A moment bootstrap for the pair-hopping model on the square lattice with flux π at n = 1

Spin-½ electrons move on an infinite two-dimensional lattice with sites A and B in each cell. Each cell's bonds, with the far end's cell offset in brackets, are of two types:
  α: A–B, B–A(1,0), with t = 1
  β: A–A(0,1), with t = 1; B–B(0,1), with t = −1
Each site has four bonds.

  H = Σ_bonds [−t T_ij − W P_ij],

with T_ij = Σ_σ (c†_iσ c_jσ + h.c.), q_i = n_i − 1 and P_ij = c†_i↑ c†_i↓ c_j↓ c_j↑ + h.c. Here W = −2. There is n = 1 electron per site, and e is the ground-state energy per site. Which families of operators raise the lower bound on e most?

Bounds on e are rounded outwards (lower ones down, upper ones up), and a tiny safety margin can shift even round values. Gaps and percentages come from the rounded bounds.

For any operators O_a, the matrix ⟨O_a† O_b⟩ is positive semidefinite. The expectation values (moments) of a ground state averaged over the symmetries of H, particle–hole included, obey this. So the least energy of all symmetric moments that do, and that have the given density, is a lower bound, which a sum of squares certifies. Symmetries may change signs of c, so within a type a hopping on a bond of opposite t counts with a minus sign. Sites are named by position, so B10 is site B of cell (1,0). The equation of motion
  [c↑(A11), H] = −[c↑(B01) + c↑(A10) + c↑(B11) + c↑(A12)] + 2 c†↓(A11) [c↓(B01) c↑(B01) + c↓(A10) c↑(A10) + c↓(B11) c↑(B11) + c↓(A12) c↑(A12)]
suggests which O to try.

Positive density matrices on single bonds, kept throughout, give e ≥ −4.0001. At that optimum the amplitudes g = ⟨c†_i↑ c_j↑⟩ around a site have Σg² = 4 × 0.000² ≈ 0.000, within Pauli's limit ⟨n↑⟩(1 − ⟨n↑⟩) = 0.500 × 0.500 ≈ 0.250. Operators are taken from windows: those of radius 0 to 2, counted in bonds, around the sites A00 B00 A01 B01 A02 hold 5, 14 and 27 sites. Taking as O every c_i and c†_i in the largest window gains nothing at this precision. That optimum has Σg² = 4 × 0.000² ≈ 0.000. The site is empty, spin up, spin down or doubly occupied with probabilities 0.500, 0, 0 and 0.500, for which Cauchy–Schwarz allows 0(√0.500 + √0.500)² ≈ 0.000. Adding b_iσ = (2n_i,−σ − 1)c_iσ gains nothing at this precision.

Upper bounds come from trial states. Uncorrelated sites, filled at random, have energy 0. A Hartree–Fock state with no appreciable local spins and about equal densities on all sites gives e ≤ −1.4710. Separate strips holding 7/8 of the bonds, in matrix-product states of bond dimension 120, give e ≤ −1.9757. A gap is the distance from a lower bound to −1.9757, relative to the energy 1.9757 gained over the uncorrelated sites.

Each round now tries every remaining family and keeps the best. One-site operators fill the window of radius 2, and the others that of radius 1, which has 19 bonds. Here a pair i, j is a bond; l is two bonds from i; S is the spin. Adjoints and all spin components are included. The 4-site ρ is the density matrix of the sites A00 B00 A01 B01. A ground state also has ⟨[H, O]⟩ = 0, which is tried for number-conserving O of low degree whose equation needs no new moments. Each entry is the rise of the rounded lower bound, in percent of the distance 2.0244 from −4.0001 to the upper bound, and 0 stands for anything under 0.05.
family | new moments at first | round 1 | round 2 | round 3 | round 4
{n_i, n_i², S_i, c†_i c_j} | 241 | 0 | 0.7 | 0.1 | 0
{c_i c_i, c_i c_j} | 91 | 0 | 0 | 0 | 6.4
q_i c_j | 121 | 0 | 0 | 0.2 | 17.7
S_i c_j | 166 | 0 | 0.8 | kept | kept
c†_i c_j c_j | 120 | 0 | 0.1 | 0.4 | kept
q_i q_j | 33 | 0 | 0 | 0 | 0
{c†_i b_j, b†_i b_j} | 474 | 0 | 0.5 | 0 | 0
S_i b_j | 166 | 0 | 0.3 | 0.2 | 0.1
S_i S_l | 182 | 0 | 0 | 0 | 0
4-site ρ | 160 | 55.3 | kept | kept | kept
⟨[H, O]⟩ = 0 | 0 | no equations | no equations | no equations | 0
Once c†_i c_j c_j is in, the gain from q_i c_j grows from 0.2% to 17.7%. Once c†_i c_j c_j is in, the gain from {c_i c_i, c_i c_j} grows from 0% to 6.4%.

In the ladder each row adds to those above it. The last columns are some uncertified means at one optimum. Sums and limits use their unrounded values.
added | moments | largest matrix | seconds for this solve alone | lower bound | gap | T_ij on α | P_ij on α | T_ij on β | P_ij on β | S_i·S_j on α | Σg² | its Cauchy–Schwarz limit
bonds only | 13 | 4 | <0.1 | −4.0001 | 102% | 0.000 | −1.000 | 0.000 | −1.000 | 0.000 | 0.000 | 0.000
c_i | 28 | 27 | <0.1 | −4.0001 | 102% | 0.000 | −1.000 | 0.000 | −1.000 | 0.000 | 0.000 | 0.000
b_i | 57 | 54 | <0.1 | −4.0001 | 102% | 0.000 | −1.000 | 0.000 | −1.000 | 0.000 | 0.000 | 0.000
4-site ρ | 217 | 54 | 0.2 | −2.8809 | 46% | 0.118 | −0.661 | 0.118 | −0.661 | −0.011 | 0.003 | 0.029
S_i c_j | 373 | 92 | 0.5 | −2.8653 | 45% | 0.070 | −0.681 | 0.071 | −0.681 | −0.005 | 0.001 | 0.018
c†_i c_j c_j | 552 | 130 | 0.9 | −2.8576 | 45% | 0.052 | −0.689 | 0.051 | −0.689 | −0.003 | 0.001 | 0.013
q_i c_j | 791 | 168 | 2 | −2.5001 | 27% | 0.00001 | −0.625 | 0.000 | −0.625 | 0.000 | 0.000 | 0.000

From the bound −2.5001 after round 4, leaving out c†_i c_j c_j costs 0.3609; q_i c_j costs 0.3575; c_i costs 0.0121; 4-site ρ costs 0.0036; S_i c_j costs 0.0030; b_i costs next to nothing.

The gap 0.5244 of the best bound splits among the terms of H by the difference of their uncertified means (each T as on the first bond of its type):
term | coefficient per site | mean in the bound | in the best trial state | part of the gap
T_ij on α bonds | −1 | 0.00001 | 0.022 | −0.022
P_ij on α bonds | 2 | −0.625 | −0.552 | 0.146
T_ij on β bonds | −1 | 0.000 | 0.016 | −0.016
P_ij on β bonds | 2 | −0.625 | −0.417 | 0.416

Result: −2.5001 ≤ e ≤ −1.9757, a gap of 27%. The best mean-field energy found, −1.4710, is too high by 0.5047 to 1.0291.